Three lower bounds compared for a three-term power-law potential in four dimensions

(a) A particle in four dimensions has H = −∇² + V with V = r²/10 + 4r − 4/r (ħ²/2m = 1). E₀ is its lowest energy with angular momentum ℓ = 1. Bound E₀ by a solvable potential, by a factorization and by Temple's inequality.
(b) As in (a), with V = r²/5 + 4r − 4/r.

Bounds are rounded outwards (lower ones down, upper ones up), and energy variances are rounded up. Gaps, percentages and ratios of misses come from the rounded numbers as printed.

(a) Writing ψ = rYf(r), with Y a spherical harmonic, makes f a radial function in 6 dimensions, with ∇²f = f″ + 5f′/r and weight r⁵.

The Coulomb potential V₀ = −10/r has levels eₙ = −100/(2n + 5)². Since
  r(V − V₀ − 99/10) = r³/10 + 4r² − 99r/10 + 6 = (r − 1)²(r/10 + 1) + (16/5)(r − 5/4)² ≥ 0
min–max gives E₀ ≥ −4 + 99/10 = 59/10.

For real W(r), integrating ‖f′ + Wf‖² by parts gives H = A†A + U, with A = d/dr + W and U = V + div W − W², where div W = W′ + 5W/r (it is enough to treat f that vanish near r = 0). As A†A ≥ 0, E₀ ≥ inf U, and a number lies under U if the difference can be written with no negative term. With W = br + a, U = (1/10 − b²)r² + (4 − 2ab)r + 6b − a² + (5a − 4)/r, and inf U is largest near a = 1.67 and b = 0.317. For W = r/4 + 7/4,
  div W = 3/2 + 35/(4r) and W² = r²/16 + 7r/8 + 49/16
  U = 3r²/80 + 25r/8 − 25/16 + 19/(4r)
  r(U − 37/6) = 3r³/80 + 25r²/8 − 371r/48 + 19/4 = (r − 1)²(3r/80 + 431/660) + (1681/660)(r − 52/41)² ≥ 0
so E₀ ≥ 37/6 > 6.16.

Let E₁ be the next level in this sector. The Coulomb potential V₀ = −15/r has levels eₙ = −225/(2n + 5)². Since
  r(V − V₀ − 27/2) = r³/10 + 4r² − 27r/2 + 11 = (r − 5/3)²(r/10 + 17/6) + (3/2)(r − 13/9)² ≥ 0
min–max gives E₁ ≥ −225/49 + 27/2 = 873/98 > 44/5. If E₁ ≥ ρ, then (H − E₀)(H − ρ) ≥ 0, so a state of mean energy η < ρ and variance σ² gives Temple's bounds η − σ²/(ρ − η) ≤ E₀ ≤ η.

For f = φ = e^(−2r), (H + 4)f = (r²/10 + 4r + 6/r)φ. Averaging over the normalized φ², ⟨rⁿ⁺¹⟩/⟨rⁿ⟩ = (n + 6)/4, so ⟨1/r²⟩ = 4/5, ⟨1/r⟩ = 4/5, ⟨r⟩ = 3/2, ⟨r²⟩ = 21/8, ⟨r³⟩ = 21/4 and ⟨r⁴⟩ = 189/16. Then
  (f, (H + 4)f) = ⟨r²/10 + 4r + 6/r⟩ = 21/80 + 6 + 24/5 = 177/16
  ‖(H + 4)f‖² = ⟨r⁴/100 + 4r³/5 + 16r² + 6r/5 + 48 + 36/r²⟩ = 189/1600 + 21/5 + 42 + 9/5 + 48 + 144/5 = 199869/1600
so η = −4 + 177/16 = 113/16 and σ² = 199869/1600 − (177/16)² < 2.54. Thus E₀ ≥ 113/16 − 2.54/(44/5 − 113/16) = 62279/11120 > 5.60.

So 6.16 ≤ E₀ ≤ 7.07, a gap of 20% of the kinetic energy (4.58). Numerically (uncertified) E₀ ≈ 6.788. On the same scale the lower bounds 5.90, 6.16 and 5.60 miss it by 19%, 14% and 26%, and the upper by 6.2%. Here the factorization comes 0.888/0.628 ≈ 1.4 times closer than the solvable potential.

(b) The Coulomb potential V₀ = −10/r has levels eₙ = −100/(2n + 5)². Since
  r(V − V₀ − 151/15) = r³/5 + 4r² − 151r/15 + 6 = (1/5)r(r − 1)² + (22/5)(r − 7/6)² + 1/90 ≥ 0
min–max gives E₀ ≥ −4 + 151/15 = 91/15.

With W = br + a, U = (1/5 − b²)r² + (4 − 2ab)r + 6b − a² + (5a − 4)/r, and inf U is largest near a = 1.55 and b = 0.448. For W = 2r/5 + 8/5,
  div W = 12/5 + 8/r and W² = 4r²/25 + 32r/25 + 64/25
  U = r²/25 + 68r/25 − 4/25 + 4/r
  r(U − 97/15) = r³/25 + 68r²/25 − 497r/75 + 4 = (r − 1)²(r/25 + 2/3) + (32/15)(r − 5/4)² ≥ 0
so E₀ ≥ 97/15 > 6.46.

The Coulomb potential V₀ = −15/r has levels eₙ = −225/(2n + 5)². Since
  r(V − V₀ − 55/4) = r³/5 + 4r² − 55r/4 + 11 = (r − 3/2)²(r/5 + 19/5) + (4/5)(r − 7/4)² ≥ 0
min–max gives E₁ ≥ −225/49 + 55/4 = 1795/196 > 73/8.

For f = (1 + 4r)φ with φ = e^(−3r), (H − 7)f = (4r³/5 + 81r²/5 − 60r + 52 − 9/r)φ. Averaging over the normalized φ², ⟨rⁿ⁺¹⟩/⟨rⁿ⟩ = (n + 6)/6, so ⟨1/r²⟩ = 9/5, ⟨1/r⟩ = 6/5, ⟨r⟩ = 1, ⟨r²⟩ = 7/6, ⟨r³⟩ = 14/9, ⟨r⁴⟩ = 7/3, ⟨r⁵⟩ = 35/9 and ⟨r⁶⟩ = 385/54. Then
  ‖f‖² = ⟨16r² + 8r + 1⟩ = 56/3 + 8 + 1 = 83/3
  (f, (H − 7)f) = ⟨16r⁴/5 + 328r³/5 − 1119r²/5 + 148r + 16 − 9/r⟩ = 112/15 + 4592/45 − 2611/10 + 148 + 16 − 54/5 = 29/18
  ‖(H − 7)f‖² = ⟨16r⁶/25 + 648r⁵/25 + 4161r⁴/25 − 9304r³/5 + 26352r²/5 − 32658r/5 + 3784 − 936/r + 81/r²⟩ = 616/135 + 504/5 + 9709/25 − 130256/45 + 30744/5 − 32658/5 + 3784 − 5616/5 + 729/5 = 15488/675
so η = 7 + (29/18)/(83/3) = 3515/498 and σ² = (15488/675)/(83/3) − (29/498)² < 0.826. Thus E₀ ≥ 3515/498 − 0.826/(73/8 − 3515/498) > 6.65.

So 6.65 ≤ E₀ ≤ 7.06, a gap of 8.6% of the kinetic energy (4.75). Numerically (uncertified) E₀ ≈ 6.985. On the same scale the lower bounds 6.06, 6.46 and 6.65 miss it by 19%, 11% and 7.1%, and the upper by 1.6%. Here Temple's inequality comes 0.525/0.335 ≈ 1.6 times closer than the factorization.